Bose–Bose mixture on the fishbone chain at filling 1/2 + 1/2

Each site of the infinite fishbone chain (a backbone of A sites, each with two B sites hanging from it) holds any number of bosons a and b, with n = n_a + n_b. An A site (1/3 of all) has 2 backbone bonds and 2 side bonds, and a B site has 1 side bond.
H = −Σ_backbone K_ij − Σ_side K_ij + Σ u_i, with K_ij = a_i†a_j + ¼b_i†b_j + h.c. and u = (5/2)n_a(n_a − 1) + (5/2)n_b(n_b − 1) + (15/4)n_a n_b.
Bound e, the lowest energy per site at mean density ⟨n_a⟩ = 1/2 and ⟨n_b⟩ = 1/2.

Bounds and percentage ranges are rounded outwards (lower ends down, upper ends up), and the tail's coefficients down. Gaps and other percentages come from the printed numbers.

Anderson's bound writes H as a sum of overlapping cluster Hamiltonians h, each at least its lowest level. A chemical potential handles the density: replacing u by v = u − 0.52n_a − 1.24n_b shifts e by −0.88. Each h conserves N = Σ n, so small N can be diagonalized (levels at or near the minimum are rounded down, to certified floors). For the tail of large N, h is bounded by a sum of one-site floors, since K_ij ≤ κ_i + κ_j with κ = n_a + ¼n_b, and minimizing over the composition gives u ≥ (35/16)n² − (5/2)n. Of the coefficients of n_a and n_b, the lower is used for n.
A backbone bond has h = −K₁₂ + ¼(v₁ + v₂). On |a, b⟩, |ab, 0⟩ (symmetrized) it is [−0.44, −5/4; −5/4, 0.4975]. For N = 0…4 the lowest levels, with their (N_a, N_b), are 0, −1.13 (1, 0), −1.7304 (2, 0), −1.7295 (3, 0), −1.126 (4, 0). For whole n the floor is 0.54687n² − 1.755n ≥ n − 3.34317 on each end, so h ≥ N − 6.68634, which is at least −1.6864 from N = 5 on.
A side bond, from A to B, has h = −K₁₂ + ¼v₁ + v₂. On |0, ab⟩, |b, a⟩, |a, b⟩, |ab, 0⟩ it is [1.99, −1/4, −1, 0; −1/4, −0.83, 0, −1; −1, 0, −1.37, −1/4; 0, −1, −1/4, 0.4975]. For N = 0…4 the lowest levels, with their (N_a, N_b), are 0, −1.344 (1, 0), −1.7383 (1, 1), −1.212 (1, 2), 0.151 (2, 2). For whole n the floor is 0.54687n² − 1.755n ≥ 2n − 6.34317 on A and 2.1875n² − 4.02n ≥ 2n − 3.8325 on B, so h ≥ 2N − 10.176, which is at least −0.176 from N = 5 on.
So e ≥ 0.88 + 1/3 × (−1.7304) + 2/3 × (−1.7383) ≥ −0.856.

For the star of bonds around an A site, let h be 0.79u − 0.71n_a − 0.86n_b at the centre, plus the mean of 0.21u − 0.01n_a − 0.53n_b − K over its 2 backbone neighbours, plus the mean of 2u − 1.44n_a − 2.78n_b − 2K over its 2 side neighbours. For N = 0…8 the lowest levels, with their (N_a, N_b), are 0, −2.245 (1, 0), −3.662 (2, 0), −4.445 (3, 0), −4.848 (4, 0), −5.0142 (4, 1), −4.99 (3, 3), −4.829 (3, 4), −4.446 (4, 4), and none is below −3.825 from there to N = 13. For whole n the floor is 1.7281n² − 5.685n ≥ 1.8n − 8.0576 on the centre, 0.22968n² − 0.7675n ≥ 1.8n − 7.13652 on each of 2 tips and 2.1875n² − 4.22n ≥ 1.8n − 3.8325 on each of 2 tips, so h ≥ 1.8N − 29.996, which is at least −4.796 from N = 14 on. The stars add up to H with u replaced by u − 0.72n_a − 1.39n_b, so e ≥ 1.055 + 1/3 × (−5.0142) ≥ −0.617.

Trial states bound e from above. The best Gutzwiller product of one-site states that was found has probabilities P(0), P(1), … ≈ 0.212, 0.590, 0.183, 0.014, 0.001, <0.001, … with |⟨a⟩| = 0.89 and |⟨b⟩| = 0.18 on A, and 0.070, 0.861, 0.068, 0.001, <0.001, … with |⟨a⟩| = 0.39 and |⟨b⟩| = 0.34 on B. From its unrounded amplitudes, on-site energy 0.562 and hopping −1.021 give e ≤ −0.459. Products of clusters of 2 and 1 sites, holding 1/2 of the side bonds, give −0.481. Matrix-product states of bond dimension 2, 4 and 8 give −0.524, −0.543 and −0.548.

In the table, a cluster's bonds first have equal weights within a class, each with its share of its ends. Then each u, n_a, n_b and bond gets its own weight. The chemical potential is optimized for every entry. Sectors up to the listed N are certified one by one, on symmetric states, which hold the lowest level by Perron–Frobenius. Gaps from the reweighted bounds to −0.548 are relative to T = 1.04, the size of the hopping energy in the matrix-product state.
clusters | sites | N ≤ | states in the largest sector | e ≥ (equal) | e ≥ (reweighted) | gap | seconds
bonds | 2, 2 | 18 | 100 | −0.856 | −0.778 | 22% | 2
pairs of adjacent bonds of one class | 3, 3 | 10 | 225 | −0.768 | −0.704 | 15% | 2
stars | 5 | 13 | 19100 | −0.621 | −0.616 | 6.5% | 27

Once averaged over the lattice's symmetries, a state has the same ⟨n⟩, ⟨u⟩ and ⟨K⟩ throughout each class, and reweighting exploits that. The optimum of the equally weighted stars has these uncertified averages:
part | averages | its best share of the class's u or K
α: 1 A site of degree 4 | ⟨n⟩ = 1.00, ⟨u⟩ = 0.90 | 0.79
β: 2 A sites of degree 1 | ⟨n⟩ = 1.00, ⟨u⟩ = 0.83 | 0.21
γ: 2 B sites of degree 1 | ⟨n⟩ = 1.00, ⟨u⟩ = 0.26 | 1.00
2 backbone bonds α–β | ⟨K⟩ = 1.62 | 1.00
2 side bonds α–γ | ⟨K⟩ = 0.82 | 1.00
After reweighting, ⟨u⟩ = 0.88 on A sites, ⟨u⟩ = 0.25 on B sites, ⟨K⟩ = 1.63 on backbone bonds and ⟨K⟩ = 0.81 on side bonds. Leaving the weights of n or of u unoptimized gives −0.621 or −0.617. With all weights free, also making equivalent sites agree on every P(n) up to n = 4 adds nothing visible. At the reweighted optimum (−0.616) the 5-site cluster has N = 5. Thus −0.616 ≤ e ≤ −0.548, and the Gutzwiller bound is too high by 8.5% to 16% of T.

With the hopping scaled by s, using reweighted pairs of adjacent bonds of one class:
s | e ≥ | Gutzwiller e ≤
1/4 | −0.054 | 0.000
1/2 | −0.207 | −0.047
3/4 | −0.434 | −0.223
5/4 | −1.000 | −0.728
3/2 | −1.314 | −1.020
2 | −1.980 (limited by the tail) | −1.647
As e is concave in s, the true hopping energy at s = 1 is at least (−1.98 + 0.548)/1 = −1.432 and at most (−0.548 + 0.207)/0.5 = −0.682.